Bosons with frustrated hopping on the Shastry–Sutherland lattice at filling 1

Each site of the infinite Shastry–Sutherland lattice (a square lattice with orthogonal diagonals in every second square) holds any number of bosons, n = b†b. A site has 4 square bonds and 1 diagonal bond.
H = Σ_square K_ij + 2 Σ_diagonal K_ij + Σ u_i, with K_ij = b_i†b_j + h.c. and u = 15n(n − 1).
Bound e, the lowest energy per site at mean density ⟨n⟩ = 1.

Bounds and percentage ranges are rounded outwards (lower ends down, upper ends up). Gaps and other percentages come from the printed numbers.

Anderson's bound writes H as a sum of overlapping cluster Hamiltonians h, each at least its lowest level. A chemical potential handles the density: replacing u by v = u − 2n shifts e by −2. Each h conserves N = Σ n, so small N can be diagonalized (levels at or near the minimum are rounded down, to certified floors). For the tail of large N, h is bounded by a sum of one-site floors, since ±K_ij ≤ n_i + n_j.
A square bond has h = K₁₂ + (1/6)(v₁ + v₂). On |0, 2⟩, |1, 1⟩, |2, 0⟩ it is [13/3, √2, 0; √2, −2/3, √2; 0, √2, 13/3]. For N = 0…2 the lowest levels are 0, −1.333, −1.3683. For whole n the floor is 2.5n² − (23/6)n ≥ 3n − 13/3 on each end, so h ≥ 3N − 26/3, which is at least 0.3333 from N = 3 on.
A diagonal bond has 2 times the h of a square bond.
So e ≥ 2 + 2 × (−1.3683) + 1/2 × (−2.7366) ≥ −2.105.

For the star of bonds around a site, let h be 0.71u − 8.76n at the centre, plus the mean of 0.17u − 0.57n + 2K over its 4 square neighbours, plus 0.12u − 1.02n + K for its diagonal neighbour. For N = 0…11 the lowest levels are 0, −8.998, −10.27, −10.719, −11.035, −11.213, −11.2206, −10.6, −9.742, −8.673, −7.366, −5.688. For whole n the floor is 10.65n² − 22.41n ≥ 2n − 13.76 on the centre, 0.6375n² − 1.28n ≥ 2n − 4.1025 on each of 4 tips and 1.8n² − 3.82n ≥ 2n − 4.44 on one tip, so h ≥ 2N − 34.61, which is at least −10.61 from N = 12 on. The stars add up to H with u replaced by u − 10.35n, so e ≥ 10.35 − 11.2206 ≥ −0.871.

Trial states bound e from above. The best Gutzwiller product of one-site states that was found has n = 1. On-site energy 0 and hopping 0 give e ≤ 0.000. Products of clusters of 2 sites, holding all the diagonal bonds, give −0.262. Those of 4 sites, holding 1/4 of the square bonds and all the diagonal bonds, give −0.310.

In the table, a cluster's bonds first have equal weights within a class, each with its share of its ends. Then each u, n and bond gets its own weight. The chemical potential is optimized for every entry. Sectors up to the listed N (lower for a row's smaller clusters) are certified one by one. A star's rim is the bonds among its tips. An asterisk means that the tail's floor is reached, so a higher N could do better. Gaps from the reweighted bounds to −0.310 are relative to T = 0.597, the size of the hopping energy in the cluster product.
clusters | sites | N ≤ | states in the largest sector | e ≥ (equal) | e ≥ (reweighted) | gap | seconds
bonds | 2, 2 | 24 | 25 | −2.105 | −2.105 | 301% | 0.2
pairs of adjacent bonds of one class + diagonal bonds | 3, 2 | 6 | 28 | −1.746 | −1.670 | 228% | 0.3
triangles | 3 | 6 | 28 | −0.878 | −0.878 | 95% | 0.1
4-rings + diagonal bonds | 4, 2 | 8 | 165 | −1.556 | −1.552 | 208% | 0.3
two triangles on one bond | 4 | 8 | 165 | −0.713 | −0.674 | 61% | 0.4
stars | 6 | 11 | 4368 | −0.973 | −0.871 | 94% | 29
stars with their rims | 6 | 11 | 4368 | −0.687 | −0.542* | 39% | 32

For the stars with their rims, leaving the weights of n, of u or of the bonds unoptimized gives −0.614, −0.651 or −0.687 (for the bonds the search stalled, and the equal weights' bound is given). With all weights free, also making equivalent sites agree on every P(n) up to n = 4 gives −0.537. Thus −0.537 ≤ e ≤ −0.310, and the Gutzwiller bound is too high by 51% to 90% of T.

With the hopping scaled by s, using reweighted stars with their rims:
s | e ≥ | Gutzwiller e ≤ | its largest |⟨b⟩|
1/4 | −0.034 | 0.000 | 0
1/2 | −0.137 (limited by the tail) | 0.000 | 0
3/4 | −0.308 (limited by the tail) | 0.000 | 0
5/4 | −0.833 (limited by the tail) | 0.000 | 0
3/2 | −1.172 (limited by the tail) | 0.000 | 0
2 | −1.984 (limited by the tail) | −0.100 | 0.47
As e is concave in s, the true hopping energy at s = 1 is at least (−1.984 + 0.31)/1 = −1.674 and at most (−0.31 + 0.034)/0.75 = −0.368.